A one-dimensional cluster A₂BC with contact forces

The real line holds two bosons A of mass 2, one particle B of mass 2 and one particle C of mass 9. H = Σpᵢ²/2mᵢ + Σgᵢⱼδ(xᵢ − xⱼ) over six pairs (ħ = 1), where g(AA) = 1, g(AB) = −2, g(AC) = −4 and g(BC) = 0. Is A₂BC stable, and where is the bottom E of its spectrum?

Decimal bounds, including those on the margin of stability, are rounded outwards (lower ones down, upper ones up). Percentages come from the printed bounds.

A pair of reduced mass μ has the cusp exp(−κ|x|), with κ = −μg: κ(AA) = −1 × 1 = −1, κ(AB) = 2 × 1 = 2, κ(AC) = 4 × 18/11 = 72/11 and κ(BC) = 0 × 18/11 = 0. So AB is bound at −½ × 2 × 2 = −2 and AC is bound at −½ × 72/11 × 4 = −144/11.

Hall–Post: the internal kinetic energy is the sum of the pairs' relative ones with weights (mᵢ + mⱼ)/15, and each weight divides that pair's energy. Dropping the AA repulsion leaves E ≥ −2 × 2/(4/15) − 2 × (144/11)/(11/15) = −6135/121 ≥ −50.7025.

Barta: E is at least the least Hψ/ψ of any positive ψ. The product ψ of the six cusps cancels every δ, and decays in each gap at the rate a = Σκ of the pairs spanning it. With vᵢ = −∂ᵢ ln ψ/mᵢ, the six orderings up to reflection have
ordering | a | v | Hψ/ψ = −Σ½mv² | probability, rounded to sum to 1
AABC | 83/11, 188/11, 144/11 | −83/22, −105/22, 2, 16/11 | −6889/484 − 11025/484 − 4 − 1152/121 = −12229/242 | 0.0451
AACB | 83/11, 188/11, 4 | −83/22, −105/22, 16/11, 2 | −6889/484 − 11025/484 − 1152/121 − 4 = −12229/242 | 0.1477
ABAC | 83/11, 83/11, 144/11 | −83/22, 0, −61/22, 16/11 | −6889/484 − 3721/484 − 1152/121 = −7609/242 | 0.1023
ABCA | 83/11, 83/11, 83/11 | −83/22, 0, 0, 83/22 | −6889/484 − 6889/484 = −6889/242 | 0.1774
ACAB | 83/11, 83/11, 4 | −83/22, 0, 39/22, 2 | −6889/484 − 1521/484 − 4 = −5173/242 | 0.3346
BAAC | 4, 83/11, 144/11 | −2, −39/22, −61/22, 16/11 | −4 − 1521/484 − 3721/484 − 1152/121 = −5893/242 | 0.1929
The least value, in AABC and AACB, proves E ≥ −12229/242 ≥ −50.5331. The probabilities go as 1/Πa, and averaging with their unrounded values gives E ≤ −29.8605.

The v need not be a gradient. Squaring ∂ᵢ + mᵢvᵢ proves E ≥ −max Σ½mv² whenever the separation speeds of two neighbours, before and after their exchange, add up to at least −2g: −2 for AA, 4 for AB, 8 for AC and 0 for BC. The optimum rounds to this, with v reversed and negated in mirror images.
ordering | v | Σ½mv²
AABC | −2.85, −3.85, 1.71, 1.11 | 31.41355
AACB | −2.84, −3.84, 1.11, 1.71 | 31.27975
ABAC | −3.72, −0.86, −2.42, 1.55 | 31.24565
ABCA | −3.9, −0.02, −0.02, 4.01 | 31.2923
ACAB | −3.94, −0.35, 2.7, 2.82 | 31.31725
BAAC | −2.9, −1.76, −2.76, 1.65 | 31.37645
In ACAB, for instance, AC has 3.59 + 4.41 = 8 with CAAB, CA has 3.05 + 4.95 = 8 with AACB and AB has 0.12 + 3.88 = 4 with ACBA. Hence E ≥ −31.41355.

For an upper bound, let the rate in a gap depend freely on the two groups that it separates: a = 7.6 for A–ABC, 4.7 for B–A₂C, 13.7 for C–A₂B, 15.6 for A₂–BC and 8.9 for AB–AC.
ordering | probability, rounded to sum to 1 | v | Σ½mv² | contacts Σga
AABC | 0.0596 | −3.8, −4, 0.95, 137/90 | 41.77 | 7.6 − 31.2 = −23.6
AACB | 0.1738 | −3.8, −4, 109/90, 2.35 | 42.56 | 7.6 − 62.4 = −54.8
ABAC | 0.1045 | −3.8, −0.65, −2.4, 137/90 | 31.05 | −15.2 − 17.8 − 54.8 = −87.8
ABCA | 0.1884 | −3.8, −0.65, 13/90, 3.8 | 29.40 | −15.2 − 30.4 = −45.6
ACAB | 0.3047 | −3.8, −13/90, 2.1, 2.35 | 24.47 | −30.4 − 35.6 − 9.4 = −75.4
BAAC | 0.1690 | −2.35, −2.1, −2.4, 137/90 | 26.12 | −9.4 + 8.9 − 54.8 = −55.3
The unrounded entries give E ≤ −30.4758, and sums of 3, 8 and 24 such functions, with identical particles told apart and then symmetrized, give −30.6035, −30.7460 and −30.7993 (1.4 s).

Against E ≤ −30.7993, relative gaps are 65% for Hall–Post, 64% for Barta and 1.7% for the unrounded v, whose bound is −31.3120 (20 ms). Dropping the AA repulsion lowers that to −34.637. Uncertified, the optimum's multipliers (and the trial state) give probability 0.265 (0.295) to ACAB, 0.218 (0.192) to AACB and 0.191 (0.185) to ABCA, the trial state's three likeliest orderings, while ⟨δ⟩ is 2.98 (3.15) for AA, 3.31 (3.22) for AB, 6.54 (6.48) for AC and 2.99 (3.21) for BC.

The same bound on the fragments gives thresholds of at least −23.4784 for B + A₂C, at least −16.1148 for A + ABC, −166/11 for AB + AC, at least −3.6037 for C + A₂B and 0 for A₂ + BC. So A₂BC is stable, by at least 7.3209, or about 24% of |E|.